Rydberg blockade on a 28-site patch of the honeycomb lattice, at detuning Δ = 1

28 atoms sit on a triangular grid of spacing 1 (dots are empty):
   .   .   .   1   .
 2   .   3   4   .   .
   5   6   .   7   .
 .   .   8   9   .   .
  10  11   .  12  13
 .   .   .  14   .  15
  16  17   .  18  19
 .   .  20  21   .   .
  22  23   .  24   .
25   .  26  27   .   .
   .   .   .  28   .
A radius of 1.9 blockades 78 pairs. No such pair may be doubly excited. In units of half the Rabi frequency, H = −Σ σˣᵢ − Δk on the allowed configurations, where k counts excited atoms and Δ = 1. Bound the lowest energy E₀.

Bounds, including those on Hψ/ψ, ⟨k⟩ and the cliques' levels, are rounded outwards (lower ones down, upper ones up). Widths come from the printed bounds.

Keeping the blockade only inside the cliques {1,3,4,7}, {2,5,6}, {8,10,11}, {9,12,13,14}, {15,18,19}, {16,22}, {17,20,21,23}, {24,26,27,28}, {25} enlarges the space, which can only lower the energy. Each clique is then a superatom whose drive grows as √size, with lowest level −(1 + √(1 + 4×4))/2 > −2.562, −(1 + √(1 + 4×3))/2 > −2.303, −(1 + √(1 + 4×2))/2 = −2 and −(1 + √(1 + 4×1))/2 > −1.619, so E₀ ≥ −4×2.562 − 3×2.303 − 2 − 1.619 = −20.776.

Off-diagonal elements are ≤ 0, so E₀ ≥ min Hψ/ψ for any ψ > 0 (Barta). The N(k) configurations with k excitations leave at most F(k) atoms free to be excited. Take ψ = 0.68ᵏ. Then Hψ/ψ (last column) is lowest for an excited set that leaves the most free:
k | N | such a set | its free atoms | F | −k/0.68 − k − 0.68F ≥
0 | 1 | {} | {1…28} | 28 | −19.04
1 | 28 | {2} | {1,3,4,7…28} | 25 | −19.48
2 | 300 | {2,25} | {1,3,4,7…21,24,26,27,28} | 22 | −19.91
3 | 1585 | {1,2,25} | {8…21,24,26,27,28} | 18 | −19.66
4 | 4484 | {1,2,10,25} | {9,12,13,14,15,17…21,24,26,27,28} | 14 | −19.41
5 | 6912 | {1,2,8,16,25} | {13,14,15,18,19,21,24,26,27,28} | 10 | −19.16
6 | 5607 | {1,2,9,10,15,25} | {17,20,21,24,26,27,28} | 7 | −19.59
7 | 2141 | {1,2,8,14,15,16,25} | {24,26,27,28} | 4 | −20.02
8 | 284 | {1,2,8,13,16,18,23,28} | {} | 0 | −19.77
So this ψ gives E₀ ≥ −20.02. From above, ψ = 0.75ᵏ weights the rows by N×0.5625ᵏ ≈ 1, 15.8, 94.9, 282, 449, 389, 178, 38.1, 2.85. The unrounded weights give ⟨k⟩ ≥ 4.239, so E₀ ≤ −(1 + 2/0.75)⟨k⟩ ≤ −15.54.

Now let ψ be any function of k. Barta gives E₀ ≥ −19.5 if every ratio r(k) = ψ(k+1)/ψ(k) has F(k)r(k) ≤ 19.5 − k − k/r(k−1). Rounding each down:
  r(0) = 19.5/28 → 0.696
  r(1) = (19.5 − 1 − 1/0.696)/25 → 0.682
  r(2) = (19.5 − 2 − 2/0.682)/22 → 0.662
  r(3) = (19.5 − 3 − 3/0.662)/18 → 0.664
  r(4) = (19.5 − 4 − 4/0.664)/14 → 0.676
  r(5) = (19.5 − 5 − 5/0.676)/10 → 0.71
  r(6) = (19.5 − 6 − 6/0.71)/7 → 0.721
  r(7) = (19.5 − 7 − 7/0.721)/4 → 0.697
and finally 19.5 − 8 − 8/0.697 ≈ 0.022 ≥ 0. This is a tridiagonal eigenproblem with squared off-diagonals (k+1)F(k) = 28, 50, 66, 72, 70, 60, 49, 32. Rayleigh's upper bound replaces F(k) by its mean (k+1)N(k+1)/N(k), giving 28, 2²×300/28 ≈ 42.9, 3²×1585/300 ≈ 47.6, 4²×4484/1585 ≈ 45.3, 5²×6912/4484 ≈ 38.5, 6²×5607/6912 ≈ 29.2, 7²×2141/5607 ≈ 18.7, 8²×284/2141 ≈ 8.49.

Or each excited atom brings its own factor:
atoms | neighbours | factor | true occupation ≈
2, 25 | 2: {5,6} | 0.86 | 0.55
1, 28 | 1: {3,4,7} | 0.67 | 0.28
10, 16 | 10: {5,8,11,16} | 0.81 | 0.27
15 | 15: {12,13,18,19} | 0.81 | 0.17
4, 27 | 4: {1,3,6,7,9} | 0.67 | 0.14
5, 22 | 5: {2,3,6,8,10} | 0.73 | 0.07
13, 19 | 13: {9,12,14,15,19} | 0.69 | 0.18
3, 26 | 3: {1,4…8} | 0.59 | 0.12
7, 24 | 7: {1,3,4,8,9,12} | 0.67 | 0.06
11, 17 | 11: {6,8,9,10,14,17} | 0.71 | 0.20
6, 23 | 6: {2,3,4,5,8,9,11} | 0.65 | 0.03
12, 18 | 12: {7,8,9,13,14,15,18} | 0.69 | 0.14
8, 20 | 8: {3,5,6,7,9,10,11,12} | 0.62 | 0.07
9, 21 | 9: {4,6,7,8,11,12,13,14} | 0.62 | 0.11
14 | 14: {9,11,12,13,17,18,19,21} | 0.6 | 0.04
Of the 21,342 configurations, none is worse than the first of these three:
  {2,4,8,14,15,20,25,27} excited, none free: −8 − 2/0.86 − 2/0.67 − 2/0.62 − 1/0.6 − 1/0.81 ≥ −19.438
  {1,2,8,14,15,20,25,27} excited, none free: −8 − 2/0.67 − 2/0.86 − 2/0.62 − 1/0.6 − 1/0.81 ≥ −19.438
  {1,2,8,14,15,20,25,28} excited, none free: −8 − 2/0.67 − 2/0.86 − 2/0.62 − 1/0.6 − 1/0.81 ≥ −19.438
So E₀ ≥ −19.438, against −20.02 with one factor.

Barta's and Rayleigh's bounds, each optimized separately, with parameters counted after symmetry and widths relative to the 8.2912 that driving provably gains below −8:
  ψ(k), from the two tridiagonal eigenvalues (8 parameters): [−19.4931, −15.6068], 47%
  a factor per excited atom (15 parameters, 0.1 s): [−19.4081, −16.1083], 40%
  × a function of k (22 parameters, 0.3 s): [−18.5369, −16.1306], 29%
  × a factor per free atom (35 parameters, 0.7 s): [−16.9280, −16.2706], 7.9%
  × pair factors at distance 2 in the blockade graph (89 parameters, 10 s): [−16.6466, −16.2784], 4.4%
  eigenvector (all 21,342 configurations): [−16.2913, −16.2912]

Elsewhere ψ(k) gives [−6.01, −5.38] at Δ = −4, [−15.05, −12.02] at Δ = 0, [−25.01, −20.63] at Δ = 2 and [−161.58, −160.42] at Δ = 20. For large Δ the ends approach −8Δ − 32/Δ and −8Δ − 8.49/Δ.